Is there a complete gap above band 1 of a rectangular lattice with plane group pm?

An atom in the infinite continuum has H = −∇² + V with

V = 0.6 sin y − 0.5 cos x − 0.8 cos x cos y.

The coordinates are the phases bᵢ·r of the cell's reciprocal basis, so ∇² = ∂x² + 0.5∂y², with energies in units of ħ²b₁²/2m. Reciprocal vectors G = (h, j) have integer entries, and |G|² = h² + 0.5j². Bound Δ = min E₂(k) − max E₁(k), over the whole Brillouin zone of the primitive cell.

Bounds are rounded outwards (lower ones down, upper ones up), and squared distances are rounded up. Percentages and bounds on Δ come from the printed numbers, unless marked “before rounding” or “by slope”.

Term by term V ≥ −(0.6×1 + 0.5×1 + 0.8×1) = −1.9, and subdividing the cell proves V ≥ v = −1.51. Treated as separate oscillators (uncertified), the wells give Δ ≈ 0.51.

well at (in units of π) | per primitive cell | V | curvatures κ | quanta √(2κ) | lowest level
(0, 1.80) | 1 | −1.50 | 0.500, 1.14 | 1.00, 1.51 | −0.25
(1, 1.20) | 1 | −0.50 | 0.140, 0.500 | 0.529, 1.00 | 0.26

Symmetry and time reversal leave 1/4 of the zone, a quadrilateral with corners Γ = (0, 0), Y = (0, 1/2), X = (1/2, 0) and S = (1/2, 1/2), where |k|² ≤ 3/8. Plane waves up to a cutoff give upper bounds. On the rest H(k) ≥ d(G) = (|G| − |k|max)² − 1.51. If every d exceeds 0.3, subtracting Σ V|G⟩⟨G|V/(d − 0.3) over them (Schur) gives a lower matrix, whose levels below 0.3 are lower bounds at every k. Where a coarse search puts the edges, the two matrices give:

G² up to | waves | least d | E₁ at S | E₂ at Y
2 | 11 | (√3 − 0.612)² − 1.51 ≈ −0.3 | ≤ −0.341, no lower bound | ≤ 0.115, no lower bound
5.5 | 27 | (√6 − 0.612)² − 1.51 ≈ 1.9 | [−0.417, −0.403] | [0.0840, 0.0878]
11 | 51 | (√12 − 0.612)² − 1.51 ≈ 6.6 | [−0.408933, −0.408915] | [0.086638, 0.086647]

With 51 waves, the symmetry points and corners show that Δ ≤ 0.087 + 0.409 = 0.496:

k | levels for V = 0 | E₁ | E₂
Γ | 0, 1/2 (×2) | [−0.473, −0.472] | [0.169, 0.170]
Y | 1/8 (×2) | [−0.465, −0.464] | [0.086, 0.087]
X | 1/4 (×2) | [−0.415, −0.414] | [0.137, 0.138]
S | 3/8 (×4) | [−0.409, −0.408] | [0.145, 0.146]

In between, use that H(k) − |k|² is affine in k. Cut the domain into six cells and freeze the lowest state of each centre. Its energy is at least E₁ and convex in k, so the corners prove E₁ ≤ −0.364:

corners | top Ritz value there
Γ, Y, (1/4, 1/4) | −0.440, −0.427, −0.424
Γ, (1/4, 0), (1/4, 1/4) | −0.453, −0.438, −0.424
(1/4, 0), X, (1/4, 1/4) | −0.435, −0.371, −0.422
(1/4, 1/4), Y, (1/4, 1/2) | −0.422, −0.444, −0.430
(1/4, 1/4), (1/4, 1/2), S | −0.419, −0.427, −0.365
(1/4, 1/4), X, S | −0.406, −0.374, −0.364

For E₂, cut the domain afresh, and in each cell add to the lower matrix a large multiple of the projector on the centre's lowest state. That has rank one, so the least eigenvalue μ is still at most E₂. For any point c, μ − |k − c|² is concave in k, so its least value at the corners bounds the whole cell. With rounded entries this gives E₂ ≥ 0.054:

corners | μ there | c | squared distance to c | least difference
Γ, Y, (1/4, 1/4) | 0.147, 0.058, 0.136 | (0, 0.43) | 0.093, 0.003, 0.079 | 0.054
Γ, (1/4, 0), (1/4, 1/4) | 0.167, 0.165, 0.129 | (0.18, 0.18) | 0.049, 0.022, 0.008 | 0.118
(1/4, 0), X, (1/4, 1/4) | 0.164, 0.106, 0.131 | (0.41, 0.09) | 0.030, 0.013, 0.039 | 0.092
(1/4, 1/4), Y, (1/4, 1/2) | 0.128, 0.083, 0.109 | (0.07, 0.45) | 0.053, 0.007, 0.034 | 0.075
(1/4, 1/4), (1/4, 1/2), S | 0.127, 0.109, 0.116 | (0.36, 0.45) | 0.033, 0.014, 0.021 | 0.094
(1/4, 1/4), X, S | 0.128, 0.127, 0.135 | (0.43, 0.23) | 0.033, 0.032, 0.042 | 0.093

Conversely, E₁ ≥ −0.408933 at S and E₂ ≤ 0.086647 at Y, so Δ ≤ 0.495580. The slack is the distance to that, as a share of its size. Now bisect the worst cell repeatedly, each half keeping its parent's bound if that is better. Here the corner values and distances aren't rounded. For comparison, the last column uses only that √(E + 1.51) has slope at most 1 in k, with at least as many cells.

cells | max E₁ ≤ | min E₂ ≥ | Δ ≥ | slack | time | Δ ≥, by slope
2 + 2 | −0.279 | −0.004 | 0.275 | 45% | 10 ms | −1.092
6 + 6 | −0.364 | 0.055 | 0.419 | 15% | 41 ms | −0.368
24 + 24 | −0.4052 | 0.0866 | 0.4918 | 0.76% | 0.2 s | 0.055
100 + 24 | −0.408913 | 0.086607 | 0.495520 | 0.012% | 0.4 s | 0.306

So 0.495520 ≤ Δ ≤ 0.495580, and the gap is complete. Before rounding, the cutoff's uncertainty in the two levels behind the upper bound makes up 41% of this interval. Discarding the cells whose bounds rule them out puts the maximum within 0.077 of S and the minimum within 0.02 of Y, up to symmetry, so the gap is indirect. The oscillator estimate is about 1.0 times the gap.

The same proof at other depths gives:

V scaled by | max E₁ | min E₂ | Δ
0.25 | [0.209, 0.210] | [0.178, 0.179] | [−0.032, −0.030]
0.5 | [0.020, 0.023] | [0.187, 0.188] | [0.164, 0.168]
0.75 | [−0.187, −0.184] | [0.154, 0.155] | [0.338, 0.342]
1 | [−0.408933, −0.408913] | [0.086607, 0.086647] | [0.495520, 0.495580]

The gap opens between 0.25 and 0.5 times this depth.